Free energy of the spin-½ Heisenberg ferromagnet on the stacked honeycomb lattice with two types of bond at T = 6

The infinite stacked honeycomb lattice has sites A and B in each cell (x,y,z). With a bare letter meaning cell 0, the bonds of type 1 are the translates of A–A(0,0,1), A–B, A–B(−1,0,0) and A–B(0,−1,0); those of type 2 are the translates of B–B(0,0,1). Each site has Pauli matrices σ = (X, Y, Z), and H is the sum of −σᵢ·σⱼ over bonds of type 1 and −2 σᵢ·σⱼ over bonds of type 2. Bound f = −T ln tr e^(−H/T) per site.

Bounds are rounded outwards (lower ones down, upper ones up). Gaps and their scale Δ come from the printed numbers, and Δ is rounded up.

Cover the lattice with copies of a tile of N sites. The product of their Gibbs states gives Nf ≤ −T ln tr e^(−H_tile/T) + ⟨cut bonds⟩ (Gibbs–Bogoliubov). For a lower bound, put bonds related by H's symmetries in one class, and divide each coupling in the tile by the share of its class that the tiles keep. H is then the mean of that tiling's symmetric images, and as f is concave in H, Nf is at least the scaled tile's free energy.

The tile 1 = A, 2 = B has these levels.
total spin 0: 3
total spin 1: −1
The trace is 3e^(1/6) + e^(−1/2) ≈ 4.1506, and the cut bonds average zero, so f ≤ −4.2697. It lacks a class of bond, and so gives no lower bound.

The tile 1 = A(0,0,−1), 2 = B(0,0,−1), 3 = A, 4 = B, repeated by (1,0,0), (0,1,0) and (0,0,2), has these levels.
total spin 0: 5 − 2√7, 5 + 2√7
total spin 1: −1, 3 − 2√2, 3 + 2√2
total spin 2: −5
The trace is 5e^(5/6) + 3e^(1/6) + e^(0.05) + 3e^(−0.03) + 3e^(−0.97) + e^(−1.72) ≈ 20.33, so f ≤ −4.5181. Scaling 1–2, 3–4 by 3 and 1–3, 2–4 by 2 makes the trace 5e^(2) + 3e^(0.20185) + 4 + 3e^(−2.2019) + e^(−4) ≈ 44.966, so f ≥ −5.7089.

The tile 1 = A(0,0,−1), 2 = B(0,0,−1), 3 = A, 4 = B, 5 = A(0,0,1), 6 = B(0,0,1), repeated by (1,0,0), (0,1,0) and (0,0,3), has these levels.
total spin 0: the characteristic polynomial has the factor E³ − 17E² + 7E + 153, and the levels are −2.620, 5 − 2√2, 3.659, 5 + 2√2, 15.961
total spin 1: −4.358, −3.189, −1.337, −0.847, 2.336, 5.454, 7.246, 9.072, 12.622
total spin 2: −4 − √5, −5, −4 + √5, 2 − √13, 2 + √13
total spin 3: −9
With them unrounded, the trace is 7e^(3/2) + 5e^(1.04) + 5e^(5/6) + 3e^(0.73) + 3e^(0.53) + … ≈ 99.02, so f ≤ −4.5953. Scaling 1–2, 3–4, 5–6 by 3 and 1–3, 2–4, 3–5, 4–6 by 3/2 makes the trace 7e^(3) + 5e^(2.28) + 3e^(1.64) + 3e^(1.14) + 10e^(1) + … ≈ 260.78, so f ≥ −5.5637.

These are the bounds from the tiles found to keep the most squared coupling, with times that leave out that search.
N | bonds kept | f ≥ | f ≤ | time
2 | 1 of 5 | – | −4.2697 | <0.01 s
4 | 4 of 10 | −5.7089 | −4.5181 | <0.01 s
6 | 7 of 15 | −5.5637 | −4.5953 | 0.01 s
8 | 10 of 20 | −5.5115 | −4.6341 | 0.03 s
10 | 13 of 25 | −5.4843 | −4.6574 | 0.1 s
12 | 16 of 30 | −5.4676 | −4.6729 | 2 s

Now order the sites by z, then y, then x, then letter. Give each a shield, a few earlier sites, and let h be its bonds to earlier sites. By strong subadditivity, f is at least the mean over sites of ⟨h⟩ − T[S(site and shield) − S(shield)]. Each term alone is at least −T ln λmax(R), where R is e^(−h/T) traced over the site.
A has the earlier neighbours B(−1,0,0), B(0,−1,0), A(0,0,−1), and R has eigenvalues 2.075 (×4), 2.387 (×4). Its shield then grows by B(0,0,−1), B(1,−1,0), A(0,1,−1).
B has the earlier neighbours A, B(0,0,−1), and R has eigenvalues 2.062, 2.458 (×3). Its shield then grows by B(1,−1,0), A(0,1,−1), A(1,0,−1), B(0,1,−1).
So −3 ln(2.387 × 2.458) gives f ≥ −5.31. The Markov entropy decomposition instead minimizes that mean over density matrices that agree wherever their images under H's symmetries overlap, with shields grown to k sites. Its gap to the best tiling's f ≤ −4.6729 is given relative to Δ = 0.848, the most that the best lower bound lets f lie below −T ln 2.
k | unknown averages | f ≥ | gap/Δ | time
2 | 8 | −5.2933 | 73% | 0.2 s
3 | 14 | −5.2030 | 63% | 0.3 s
4 | 42 | −5.0516 | 45% | 0.5 s
5 | 180 | −5.0338 | 43% | 2 s
6 | 684 | −5.0059 | 39% | 10 s

These are some uncertified averages in the density matrices that attain those bounds, with a dash where none of them holds the sites.
average | k = 2 | k = 3 | k = 6
⟨XX⟩ on A, A(0,0,1) | 0.216 | 0.208 | 0.152
⟨XX⟩ on A, B | 0.217 | 0.191 | 0.147
⟨XX⟩ on B, B(0,0,1) | 0.234 | 0.240 | 0.227
⟨ZZ⟩ on B(−1,0,0), B(0,−1,0) | 0.333 | 0.161 | 0.054
⟨ZZ⟩ on B(−1,0,0), A(0,0,−1) | 0.331 | 0.290 | 0.079
⟨ZZ⟩ on A, B(1,−1,0) | – | 0.322 | 0.041
⟨ZZ⟩ on B(0,0,−1), B(1,−1,0) | – | 0.259 | 0.062

With translations as the only lattice symmetry, k = 5 gives −5.0380. For comparison, the high-temperature series −T ln 2 − 6T⁻¹ + 6T⁻² + 20T⁻³ is no bound. It is set beside the bounds on f here.
T | k = 5 ≥ | tiles ≤ | series
24 | −16.877 | −16.789 | −16.874
12 | −8.783 | −8.607 | −8.765
6 | −5.034 | −4.672 | −4.900
3 | −3.615 | −2.898 | −2.672
3/2 | −3.238 | −2.188 | 3.553